Cluster expansion of a lattice gas on the chain: how to share the energy among clusters

The infinite chain has a site at every integer x, and R is the distance between two sites. Each site has an occupation n = 0 or 1, and H = Σ V nᵢnⱼ + Σ W nᵢnⱼnₖ − Σ μ nᵢ, counting each pair once, with couplings labelled by symmetry class. W₁ acts on every image of the straight row 0, 1, 2 (1 per site). W₂ acts on every image of the straight row 0, 1, 3 (2 per site).

class | R² | example | pairs per site
1 | 1 | 0 to 1 | 1
2 | 4 | 0 to 2 | 1

Bound the ground-state energy per site, E₀, for (V₁, V₂, W₁, W₂, μ) = (6, 1, −1, 1, 3), (6, 3, 1, 3, 5) and (8, 3, 1, 1, 18).

Lower bounds given as decimals are rounded down. Gaps come from the printed bounds.

With spatial averages θ = ⟨n⟩, P = ⟨nᵢnⱼ⟩ and T = ⟨nᵢnⱼnₖ⟩, the energy per site is E = V₁P₁ + V₂P₂ + W₁T₁ + 2W₂T₂ − μθ. If a cluster's energy ε averages to E over its symmetry images, then E₀ ≥ min ε. Equal shares divide each coefficient by the number of such terms in the cluster. Optimized shares, from a linear program, move weight between terms that are congruent under the lattice's symmetries. Consistent marginals also allow differences of congruent products that are not in H, which average to zero too. Every bound is checked exactly on all states. The clusters need not be nested, and a site's letter also stands for its value.

sites | cluster | terms in θ, P₁, P₂, T₁, T₂ | states up to symmetry
4 | a at −1, b at 0, c at 1, d at 2 | 4, 3, 2, 2, 2 | 10
5 | a at −1, b at 0, c at 1, d at 2, e at 3 | 5, 4, 3, 3, 4 | 20
7 | a at −2, b at −1, c at 0, d at 1, e at 2, f at 3, g at 4 | 7, 6, 5, 5, 8 | 72
9 | a at −3, b at −2, c at −1, d at 0, e at 1, f at 2, g at 3, k at 4, l at 5 | 9, 8, 7, 7, 12 | 272
11 | a at −4, b at −3, c at −2, d at −1, e at 0, f at 1, g at 2, k at 3, l at 4, m at 5, o at 6 | 11, 10, 9, 9, 16 | 1056

The 4-site cluster can be checked by hand. The table below lists its states up to symmetry, with their sums of the terms in θ, P₁, P₂, T₁, T₂, and their energies.
For (6, 1, −1, 1, 3), equal shares for (θ, P₁, P₂, T₁, T₂) are (−3/4, 2, 1/2, −1/2, 1), which gives ε₁ ≥ −3/2. Adding (1/4)(a + d) − (1/4)(b + c), which averages to 0, gives ε₁′ ≥ −1.
For (6, 3, 1, 3, 5), equal shares are (−5/4, 2, 3/2, 1/2, 3), which gives ε₂ ≥ −5/2. Adding (5/12)(a + d) − (5/12)(b + c), which averages to 0, gives ε₂′ ≥ −5/3.
For (8, 3, 1, 1, 18), equal shares are (−9/2, 8/3, 3/2, 1/2, 1), which gives ε₃ ≥ −9. Adding (2/3)(a + d) − (2/3)(b + c), which averages to 0, gives ε₃′ ≥ −23/3.

abcd | sums of its terms | 4ε₁ | 2ε₁′ | 4ε₂ | 6ε₂′ | 6ε₃ | 6ε₃′
0000 | 0, 0, 0, 0, 0 | 0 | 0 | 0 | 0 | 0 | 0
0001 | 1, 0, 0, 0, 0 | −3 | −1 | −5 | −5 | −27 | −23
0010 | 1, 0, 0, 0, 0 | −3 | −2 | −5 | −10 | −27 | −31
0011 | 2, 1, 0, 0, 0 | 2 | 1 | −2 | −3 | −38 | −38
0101 | 2, 0, 1, 0, 0 | −4 | −2 | −4 | −6 | −45 | −45
0110 | 2, 1, 0, 0, 0 | 2 | 0 | −2 | −8 | −38 | −46
0111 | 3, 2, 1, 1, 0 | 7 | 3 | 9 | 11 | −37 | −41
1001 | 2, 0, 0, 0, 0 | −6 | −2 | −10 | −10 | −54 | −46
1011 | 3, 1, 1, 0, 1 | 5 | 3 | 11 | 19 | −50 | −46
1111 | 4, 3, 2, 2, 2 | 20 | 10 | 44 | 66 | −24 | −24

For (6, 1, −1, 1, 3), take particles only where x ≡ 0 mod 2 (2-site cell). Its moments (θ, P₁, P₂, T₁, T₂) are (1/2, 0, 1/2, 0, 0), so E₀ ≤ −1. The table gives a lowest state of each cluster under equal shares, and its lower bounds. Gaps, in brackets, are relative to the ordering energy (a uniformly random configuration’s energy minus this one’s), 3/8 + 1 = 11/8. Consistent marginals gain nothing over optimized shares on these clusters.

sites | lowest state | equal | optimized
4 | 1001 | −3/2 (36%) | −1
5 | 01001 | −6/5 (15%) | −1
7 | 1001001 | −9/7 (21%) | −1
9 | 100100101 | −25/21 (14%) | −1
11 | 10010010101 | −113/99 (10%) | −1

So E₀ = −1. On 4 sites equal shares pick 1001, which, averaged over the cluster's symmetries, gives ⟨b⟩ = 0 but ⟨a⟩ = 1, although these are congruent.

For (6, 3, 1, 3, 5), take particles only where x ≡ 0 mod 3 (3-site cell). Its moments are (1/3, 0, 0, 0, 0), so E₀ ≤ −5/3. Gaps, in brackets, are relative to the ordering energy, 5/8 + 5/3 = 55/24. Consistent marginals gain nothing over optimized shares on these clusters.

sites | lowest state | equal | optimized
4 | 1001 | −5/2 (36%) | −5/3
5 | 01001 | −2 (15%) | −5/3
7 | 1001001 | −15/7 (21%) | −5/3
9 | 100100101 | −113/63 (5.5%) | −5/3
11 | 01001001001 | −20/11 (6.6%) | −5/3

So E₀ = −5/3.

For (8, 3, 1, 1, 18), take vacancies only where x ≡ 0 mod 3 (3-site cell). Its moments are (2/3, 1/3, 1/3, 0, 1/3), so E₀ ≤ −23/3. Gaps, in brackets, are relative to the ordering energy, −47/8 + 23/3 = 43/24. Consistent marginals gain nothing over optimized shares on these clusters.

sites | lowest state | equal | optimized
4 | 1001 | −9 (74%) | −23/3
5 | 10011 | −44/5 (63%) | −23/3
7 | 1101011 | −8.491 (46%) | −23/3
9 | 110101011 | −176/21 (40%) | −23/3
11 | 11010101011 | −8.272 (34%) | −23/3

So E₀ = −23/3.

The linear programs for the two largest clusters took 0.1 s on 9 sites and 0.9 s on 11 sites.